Quenched free energy of a disordered gas of trimers on a chain

Rods cover three consecutive sites of an infinite chain without overlapping. A step adds a site, with weight u if a rod starts there or v if it is empty. Steps are independently of type A with (u, v) = (4, 1) or B with (u, v) = (1, 4), equally likely. Bound γ = lim ⟨ln Z⟩/N = −βf per step.

Bounds are rounded outwards (lower ones down, upper ones up), and the gaps between them come from the printed numbers.

The state is how many further sites are already covered, 0, 1 or 2. From the old state (row) to the new (column), the transfer matrices are A = [1 0 4; 1 0 0; 0 1 0] and B = [4 0 1; 1 0 0; 0 1 0].

By Jensen, averaging Z itself bounds γ from above: (1/2)A + (1/2)B = [5 0 5; 2 0 0; 0 2 0]/2 has the characteristic polynomial 2λ³ − 5λ² − 5 and top eigenvalue 2.8154, so γ ≤ 1.0352. Multiplying each type's matrix by some c > 0 only adds ⟨ln c⟩ to γ, but can improve this annealed bound (Morita). Annealing shifts the types' frequencies to 0.310 and 0.690, and c = (2, 1) counters that. It gives [6 0 9; 3 0 0; 0 3 0]/2, with eigenvalue 3.728376, and subtracting (1/2) ln 2 leaves γ ≤ 0.9694. Such weights on runs of 2, 3 and 4 steps give 0.9672, 0.96653 and 0.966041. From below, ln Z is convex in the entries' logarithms, so each entry may be replaced by its geometric mean: [2 0 2; 1 0 0; 0 1 0] has eigenvalue 2.3593, and γ ≥ 0.8583.

End the product of matrices with the column e = (4, 2, 1), which doesn't change γ. A step M after the k steps W multiplies Z by a weighted mean of the ratios of WMe's components to We's, whatever came earlier. So the mean logarithms of the least and greatest ratio bound γ.
k = 0: Ae = (8, 4, 2): 2; Be = (17, 4, 2): 2 to 17/4. So ln 2 ≤ γ ≤ (1/2) ln 2 + (1/2) ln(17/4), or 0.693 ≤ γ ≤ 1.071.
k = 1: AAe = (16, 8, 4): 2; ABe = (25, 17, 4): 2 to 17/4; BAe = (34, 8, 4): 2; BBe = (70, 17, 4): 2 to 17/4. So ln 2 ≤ γ ≤ (1/2) ln 2 + (1/2) ln(17/4), or 0.693 ≤ γ ≤ 1.071.
k = 2: AAAe = (32, 16, 8): 2; AABe = (41, 25, 17): 41/16 to 17/4; ABAe = (50, 34, 8): 2; ABBe = (86, 70, 17): 86/25 to 17/4; BAAe = (68, 16, 8): 2; BABe = (104, 25, 17): 52/17 to 17/4; BBAe = (140, 34, 8): 2; BBBe = (284, 70, 17): 142/35 to 17/4. So 0.933 ≤ γ ≤ 1.071.
k = 3: AAAAe = (64, 32, 16): 2; AAABe = (109, 41, 25): 41/16 to 109/32; AABAe = (82, 50, 34): 2; AABBe = (154, 86, 70): 86/25 to 70/17; ABAAe = (100, 68, 16): 2; ABABe = (172, 104, 25): 52/17 to 86/25; ABBAe = (172, 140, 34): 2; ABBBe = (352, 284, 70): 142/35 to 70/17; BAAAe = (136, 32, 16): 2; BAABe = (181, 41, 25): 41/16 to 25/8; BABAe = (208, 50, 34): 2; BABBe = (361, 86, 70): 86/25 to 70/17; BBAAe = (280, 68, 16): 2; BBABe = (433, 104, 25): 52/17 to 25/8; BBBAe = (568, 140, 34): 2; BBBBe = (1153, 284, 70): 142/35 to 70/17. So 0.933 ≤ γ ≤ 0.997.

Gaps are relative to the plain annealed bound's excess over the last row's midpoint, 0.0692.
k | sequences | γ ≥ | γ ≤ | gap | time
3 | 16 | 0.933 | 0.997 | 92% | <0.01 s
4 | 32 | 0.933 | 0.975 | 61% | <0.01 s
5 | 64 | 0.959 | 0.975 | 23% | <0.01 s
6 | 128 | 0.9629 | 0.9724 | 14% | <0.01 s
7 | 256 | 0.9629 | 0.9673 | 6.4% | <0.01 s
8 | 512 | 0.9646 | 0.9668 | 3.2% | <0.01 s
10 | 2,048 | 0.96569 | 0.96621 | 0.75% | 0.01 s
12 | 8,192 | 0.96590 | 0.96604 | 0.20% | 0.03 s
14 | 32,768 | 0.965931 | 0.965967 | 0.052% | 0.1 s
16 | 131,072 | 0.9659515 | 0.9659602 | 0.013% | 0.4 s
18 | 524,288 | 0.9659530 | 0.9659553 | 0.0033% | 2 s

The periodic chain AB = [4 4 1; 4 0 1; 1 0 0] grows at 0.9471 per step, below γ. Long pure stretches, with eigenvalues 2 and 4.0606, give 1.0472, above γ.